Energy bounds for the spin-½ XXZ chain with correlated random bonds

An infinite chain has spins Sₙ of length ½ (ħ = 1). A bond of type A adds −2 (SˣₙSˣₙ₊₁ + SʸₙSʸₙ₊₁) − 4 SᶻₙSᶻₙ₊₁ to H, and one of type B adds SˣₙSˣₙ₊₁ + SʸₙSʸₙ₊₁ + 2 SᶻₙSᶻₙ₊₁. The letters form a Markov chain: A follows A with probability 2/3, and follows B with probability 1/4. Bound the ground-state energy per site, e.

Bounds are rounded outwards (lower ones down, upper ones up). Gaps and percentages come from the printed numbers.

A and B have frequencies 3/7 and 4/7. Share each term equally among the windows of three spins that hold it. H is the sum of the windows' operators, so e is at least the mean of their lowest levels.

bonds | frequency | operator | lowest level
AA | 2/7 | −(Sˣ₁Sˣ₂ + Sʸ₁Sʸ₂) − 2 Sᶻ₁Sᶻ₂ − (Sˣ₂Sˣ₃ + Sʸ₂Sʸ₃) − 2 Sᶻ₂Sᶻ₃ | −1
AB | 1/7 | −(Sˣ₁Sˣ₂ + Sʸ₁Sʸ₂) − 2 Sᶻ₁Sᶻ₂ + 0.5 (Sˣ₂Sˣ₃ + Sʸ₂Sʸ₃) + Sᶻ₂Sᶻ₃ | (1 − √57)/8 ≈ −0.8187
BA | 1/7 | 0.5 (Sˣ₁Sˣ₂ + Sʸ₁Sʸ₂) + Sᶻ₁Sᶻ₂ − (Sˣ₂Sˣ₃ + Sʸ₂Sʸ₃) − 2 Sᶻ₂Sᶻ₃ | (1 − √57)/8 ≈ −0.8187
BB | 3/7 | 0.5 (Sˣ₁Sˣ₂ + Sʸ₁Sʸ₂) + Sᶻ₁Sᶻ₂ + 0.5 (Sˣ₂Sˣ₃ + Sʸ₂Sʸ₃) + Sᶻ₂Sᶻ₃ | −(1 + √3)/4 ≈ −0.6830

So e ≥ −0.8124.

From above, cut the chain into blocks in symmetrized ground states, so that cut bonds average to zero. For example, open blocks have ground energies −1.000 for A, −1.000 for B, −3.000 for AAA, −2.630 for AAB, −2.576 for ABA, −2.278 for ABB, −2.449 for BAB and −2.186 for BBB. Cuts chosen from left to right, each after seeing the bonds of the longest allowed block and the next bond, give e ≤ −0.49999 for blocks of up to 2 spins, −0.625 for 4, −0.675 for 6, −0.701 for 8 and −0.716 for 10.

In the optimized lower bounds below, each window may pass to the next any operator on their common spins, which can beat the shares printed above. A gap is the distance to −0.716, as a fraction of |e| ≈ 0.716.

spins | words | equal shares | gap | optimized | gap | time
3 | 4 | −0.8124 | 13% | −0.8124 | 13% | 0.1 s
4 | 8 | −0.824 | 15% | −0.799 | 12% | 0.5 s
5 | 16 | −0.797 | 11% | −0.781 | 9.1% | 2 s
6 | 32 | −0.798 | 11% | −0.779 | 8.8% | 13 s

Hence −0.779 ≤ e ≤ −0.716. The lower bound comes from the optimized windows of six spins in this table, by a separate certificate that is not printed. As an uncertified estimate, a matrix-product state on a typical sample of 1500 bonds has −0.772 per site, which suggests that roughly 89% of this gap is the upper bound's.